⁴⁶V in the f7/2–p3/2–p1/2–f5/2 shell model with pairing and quadrupole forces

⁴⁶V is modelled as three protons and three neutrons outside an inert ⁴⁰Ca core, in the finite basis of the orbits 0f7/2, 1p3/2, 1p1/2 and 0f5/2 at ε = 0, 2.1, 4 and 6.5 MeV. They interact only through isovector pairing of time-reversed states, with G = 0.4 MeV (so that a J = 0 pair in one orbit gains (j + ½)G), and the force −0.06 MeV·(r₁r₂/b²)² P₂(cos θ₁₂) between distinct nucleons, for oscillator orbitals of length b. Bound the ground-state energy E, the lowest of 121,440 levels.

Bounds are rounded outwards (lower ones down, upper ones up). Gaps come from the printed numbers.

Some diagonal elements of the interaction V, in MeV:
f7/2–f7/2, J = 0…7: −1.89, −0.23, −0.14, −0.01, 0.10, 0.15, 0.10, −0.14
f7/2–p3/2, J = 2…5: −0.17, 0.03, 0.24, −0.30 (T = 0) and −0.18, 0.09, 0.06, 0.14 (T = 1)
p3/2–p3/2, J = 0…3: −1.04, −0.05, 0.15, −0.05
Between J = 0 pairs in f7/2, p3/2, p1/2, f5/2, V ≈ [−1.89, −1.44, −0.80, −1.43; −1.44, −1.04, −0.91, −1.04; −0.80, −0.91, −0.40, −0.98; −1.43, −1.04, −0.98, −1.48].

Average over all determinants of protons (f7/2)³, neutrons (f7/2)³. Pair counts times means of the unrounded V, isospin 0 then 1, are 5.0625·(−0.0321) + 9.9375·(−0.0158) for f7/2–f7/2. With Σε = 0, this centroid gives E ≤ −0.31.

H is the sum over 15 pairs of V + (ε₁ + ε₂)/5, whose lowest eigenvalues, with their (J, T), are at least −3.810 (0, 1), −0.319 (1, 0), −0.230 (2, 1) and −0.169 (3, 0). So E ≥ 15·(−3.810) ≥ −57.15. By Yang's bound one pair state holds at most 6·36/(2·40) = 27/10 pairs, so filling the multiplets gives E ≥ (81/10)·(−3.810) + (69/10)·(−0.319) ≥ −33.07.

Minimizing ⟨H⟩ over two-body density matrices that obey necessary conditions gives a lower bound. Coupled to good angular momentum, the matrix has 195 entries. D, Q and G require ⟨O†O⟩ ≥ 0 for O = aa, a†a† and a†a, and T1 and T2 require ⟨O†O + OO†⟩ ≥ 0 for a†a†a† and a†a†a, in blocks labelled by the rank and isospin of O. Where a row's optimum clearly violates a block not yet imposed, one is named.
conditions | blocks, largest size | E ≥ | gap | violated eigenvalue | time
D | 14, 8 | −57.15 | 713% | G(1, 0): −0.84 | 50 ms
DQ | 28, 8 | −57.15 | 713% | G(1, 0): −0.84 | 0.1 s
DG | 30, 13 | −10.11 | 40% | T2(7/2, 1/2): −0.066 | 0.2 s
DQG | 44, 13 | −10.11 | 40% | T2(7/2, 1/2): −0.066 | 0.2 s
+T1 | 63, 61 | −10.11 | 40% | T2(7/2, 1/2): −0.066 | 3 s
+T2 | 84, 183 | −8.53 | 18% | – | 44 s
From above, Hartree–Fock (0.3 s) gives −2.44 and diagonalization (121,440 states, 11 s) gives −7.30. So −8.53 ≤ E ≤ −7.30 MeV, with the lower bound from the +T2 row, whose own certificate isn't printed. Gaps to that upper bound are shares of 6.99 MeV, the trial state's gain below the centroid.

In the trial state, the DQG certificate's squares make up its gap of 2.81 MeV (G 52%, D 48%). Of its 16 G blocks, these matter most. Listed, from unrounded values, are the lowest eigenvalue at the DQ optimum, the MeV lost if the block is dropped, its squares' value in the trial state, and the main transitions in its leading square.
block | eigenvalue | loss | value | transitions
(0, 1) | 0.18 | 2.0 | 0.76 | 33% f5/2→f5/2, 32% f7/2→f7/2, 23% p3/2→p3/2
(1, 0) | −0.84 | 1.4 | 0.02 | 62% f5/2→f5/2, 24% f7/2→f7/2, 12% f5/2→p3/2
(3, 0) | −0.84 | 0.95 | 0.11 | 52% f5/2→p3/2, 14% p1/2→f7/2, 9% f5/2→f7/2
(5, 0) | −0.84 | 0.75 | 0.13 | 75% f5/2→f5/2, 23% f5/2→f7/2
(7, 0) | −0.84 | 0.46 | 0.04 | 100% f7/2→f7/2
(4, 0) | −0.75 | 0.18 | 0.11 | 68% f5/2→p3/2, 10% p3/2→f7/2, 7% p3/2→f5/2
(2, 0) | −0.75 | 0.18 | 0.07 | 76% f5/2→f7/2, 9% p3/2→f7/2, 5% p1/2→p3/2
(1, 1) | −0.14 | 0.088 | 0.19 | 64% f5/2→f7/2, 12% p1/2→p3/2, 10% f7/2→f7/2

The orbits' occupations (uncertified), and the number of pairs in the fullest J = 0 isotriplet, with I the total spin:
optimum | f7/2 | p3/2 | p1/2 | f5/2 | pairs | ⟨I²⟩
DQ | 3.35 | 1.35 | 0.47 | 0.83 | 15.00 | −261.9
DQG | 4.78 | 0.95 | 0.14 | 0.14 | 2.98 | 0.04
+T1 | 4.78 | 0.95 | 0.14 | 0.14 | 2.98 | 0.04
+T2 | 5.14 | 0.65 | 0.10 | 0.11 | 2.80 | 0.9
Hartree–Fock | 5.68 | 0.31 | 0.004 | 0.01 | 0.78 | 26.7
diagonalization | 5.29 | 0.54 | 0.08 | 0.09 | 2.71 | 0

The lowest level of each of these spins, with the same H, has these two lower bounds and upper bound:
I | DQG | +T2 | E ≤
0 | −10.11 | −8.35 | −7.30
1 | −10.10 | −8.51 | −4.74
2 | −10.05 | −8.42 | −5.13
3 | −9.98 | −8.26 | −4.66
4 | −9.87 | −8.02 | −4.67
5 | −9.73 | −7.70 | −4.60
6 | −9.55 | −7.31 | −4.60
These figures can't order I = 1, 2, 3, 4, 5 or 6 against I = 0.